Moment hierarchy for the transverse-field Ising ferromagnet on a modulated kagome lattice, J = (−1, −0.3, −0.8), h = 2

Spins 1/2 with Pauli matrices X, Y, Z sit on an infinite kagome lattice with a periodic pattern of couplings. Its 2D cell has nine sites (A1 to A6, B1 to B3), and B3(0,−1) is B3 shifted by (0,−1) cells. Each cell's 18 bonds form three symmetry classes:
class 1, J₁ = −1: A1–B1, A2–B2, A3–B2, A4–B3, A5–B1, A6–B3 (making three-site paths)
class 2, J₂ = −0.3: A1–B3(0,−1), A2–B1, A3–B1(−1,1), A4–B2, A5–B3, A6–B2(1,0) (making three-site paths)
class 3, J₃ = −0.8: A1–A2, A1–A4(0,−1), A2–A6(−1,0), A3–A4, A3–A5(−1,1), A5–A6 (making hexagons)
H = Σ J ZᵢZⱼ − h Σ Xᵢ counts each bond once, with h = 2. Bound the ground-state energy per site, e.

Bounds and proved ranges are rounded outwards (lower ends down, upper ends up). Gaps and percentages come from the printed numbers.

Let z₁, z₂, z₃ be the means of ⟨ZZ⟩ over each class and x(A), x(B) those of ⟨X⟩ over each letter's sites. Then e = −(2/3)z₁ − 0.2 z₂ − (8/15)z₃ − (4/3)x(A) − (2/3)x(B). Squares give a first bound. Products are symmetrized, so that anticommuting strings cancel, and a string outside H is bounded by ±1.
Call A1 site 0 and B1, B3(0,−1), A2, A4(0,−1) sites 1 to 4, with T₁ = Z₀Z₁, T₂ = Z₀Z₂, T₃ = Z₀Z₃+Z₀Z₄ and T₄ = X₀. For V = −1.2 + 0.3 T₁ + 0.2 T₃ + T₄,
  0 ≤ V² = 1.44 − 0.72 T₁ − 0.48 T₃ − 2.4 T₄ + 0.09 T₁² + 0.12 T₁T₃ + 0.6 T₁T₄ + 0.04 T₃² + 0.4 T₃T₄ + T₄².
On average T₁ = z₁, T₃ = 2z₃, T₄ = x(A), T₁² = 1, T₁T₃ ≤ 1 + z₂, T₁T₄ = 0, T₃² ≤ 4, T₃T₄ = 0 and T₄² = 1, so −0.72 z₁ + 0.12 z₂ − 0.96 z₃ − 2.4 x(A) ≥ −2.81.
Call B1 site 0 and A1, A5, A2, A3(1,−1) sites 1 to 4, with T₁ = Z₀Z₁+Z₀Z₂, T₂ = Z₀Z₃+Z₀Z₄ and T₃ = X₀. For V = −1.2 + 0.2 T₁ + 0.2 T₂ + T₃,
  0 ≤ V² = 1.44 − 0.48 T₁ − 0.48 T₂ − 2.4 T₃ + 0.04 T₁² + 0.08 T₁T₂ + 0.4 T₁T₃ + 0.04 T₂² + 0.4 T₂T₃ + T₃².
On average T₁ = 2z₁, T₂ = 2z₂, T₃ = x(B), T₁² ≤ 4, T₁T₂ ≤ 2 + 2z₃, T₁T₃ = 0, T₂² ≤ 4, T₂T₃ = 0 and T₃² = 1, so −0.96 z₁ − 0.96 z₂ + 0.16 z₃ − 2.4 x(B) ≥ −2.92.
Multiplying by 5/9 and 5/18 and adding gives e ≥ −2.37223 + R, with the remainder R = −0.04445 z₃ (rounded away from zero). Since z₃ ≤ 1, R ≥ −0.04445. So e ≥ −2.4167.

Any state bounds e from above. These repeat a unit along the given cell vectors, perhaps with commuting or disjoint gates on top, so that interval arithmetic can evaluate them on the infinite lattice.
optimized unit | repeated by | e ≤
nine unentangled spins | (1,0) (0,1) | −2.1150
nine spins with 18 commuting gates exp(−iθSᶻSᶻ), one a bond, in local axes | (1,0) (0,1) | −2.1590
one 15-site and one 12-site cluster | (1,0) (1,−3) | −2.1517
one 15-site and one 12-site cluster joined by four 4-site and three 3-site gates | (1,0) (1,−3) | −2.1663

The matrix ⟨P†Q⟩ over any list of operators is positive semidefinite in every state. A ground state averaged over symmetries keeps its energy, so entries can be equated under translations and 6 point operations, and many vanish or coincide by spin symmetries and time reversal. Optimizing over the remaining entries, or moments, is a semidefinite program, whose dual certificate is verified in interval arithmetic. Lists are centred on A1 and B1, with 1 included, and reach is the sum of an operator's sites' distances from the centre, in bonds. For example, with A1, B1, B3(0,−1), A2 as sites 0 to 3, the matrix's real part includes
P \ Q | Z₀ | Z₁ | Z₂ | Z₃ | iY₀
Z₀ | 1 | z₁ | z₂ | z₃ | x(A)
Z₁ | z₁ | 1 | ⟨Z₁Z₂⟩ | z₂ | 0
Z₂ | z₂ | ⟨Z₁Z₂⟩ | 1 | ⟨Z₂Z₃⟩ | 0
Z₃ | z₃ | z₂ | ⟨Z₂Z₃⟩ | 1 | 0
iY₀ | x(A) | 0 | 0 | 0 | 1

rung | operators added (how many at each centre) | moments | e ≥ | relative gap to −2.1663 | uncertified z₁, z₂, z₃, x(A), x(B) | seconds
1 | X, Y, Z to reach 1 (15+15); H's own bond strings to reach 1 (4+4) | 47 | −2.2540 | 4.0% | 0.48, 0.44, 0.49, 0.79, 0.81 | <0.1
2 | X, Y, Z to reach 3 (81+81); H's own bond strings to reach 4 (18+18) | 484 | −2.2013 | 1.6% | 0.45, 0.37, 0.44, 0.79, 0.81 | 0.1
3 | other Pauli strings on bonds to reach 2 (48+48) | 1305 | −2.1850 | 0.86% | 0.40, 0.32, 0.39, 0.82, 0.83 | 0.9
4 | X, Y, Z to reach 5 (201+201); other Pauli strings on bonds to reach 4 (144+144) | 4482 | −2.1788 | 0.58% | 0.39, 0.30, 0.37, 0.83, 0.84 | 26

Starting from rung 3's −2.1850, each group of operators is either dropped or extended by one shell, and the extensions' gains were used to choose rung 4:
operators | e ≥ if dropped | next reach (how many) | moments | e ≥ if extended
X, Y, Z | −2.2209 | 4 (135+135) | 1926 | −2.1823
H's own bond strings | −2.1851 | 5 (34+34) | 1583 | −2.1850
other Pauli strings on bonds | −2.2013 | 3 (112+112) | 2483 | −2.1825
Dropping X, Y, Z costs most, 0.0359 or 192% of that rung's gap. Of the extensions that were run, that of X, Y, Z gains most, 0.0027 or 14% of that rung's gap.

Rung 4 raises the −2.4167 worked out above to −2.1788, with a separate certificate that isn't printed. So −2.1788 ≤ e ≤ −2.1663, which is 0.0513 to 0.0638 below the unentangled state's −2.1150. Quantum Monte Carlo on 900 sites at temperature 1/10 gives an uncertified −2.1716 ± 0.0005. Minimizing and maximizing a mean under rung 3 and e ≤ −2.1663 bounds it too.
symmetry-averaged mean | rung 4, uncertified | best trial state | proved range
z₁ | 0.389 | 0.384 | 0.228 to 0.571
z₂ | 0.303 | 0.293 | 0.113 to 0.526
z₃ | 0.370 | 0.358 | not run
x(A) | 0.826 | 0.826 | not run
x(B) | 0.842 | 0.841 | 0.682 to 0.943
ZZ on A1–A3(0,−1) (2 steps) | 0.265 | not run | 0.025 to 0.534
ZZ on A1–A6(0,−1) (2 steps) | 0.250 | not run | 0.011 to 0.527
ZZ on A1–A5(−1,0) (3 steps) | 0.242 | not run | −0.046 to 0.536
ZZ on A1–B2(1,−1) (3 steps) | 0.221 | not run | not run
ZZ on A1–A1(1,0) (4 steps) | 0.209 | not run | not run

At other values of h, rung 3 and a state with commuting gates, its repeating unit and angles chosen afresh for each row, give these bounds, beside some of the rung's uncertified means:
h | e ≥ | e ≤ | relative gap | x(A) | x(B) | ZZ on A1–A3(0,−1)
0.5 | −1.4453 | −1.4448 | 0.035% | 0.18 | 0.19 | 0.97
1 | −1.5851 | −1.5814 | 0.23% | 0.37 | 0.40 | 0.86
1.5 | −1.8289 | −1.8153 | 0.75% | 0.59 | 0.62 | 0.64
2.5 | −2.6310 | −2.6197 | 0.43% | 0.93 | 0.94 | 0.08
3 | −3.1054 | −3.0998 | 0.18% | 0.96 | 0.96 | 0.04
4 | −4.0768 | −4.0746 | 0.054% | 0.98 | 0.98 | 0.02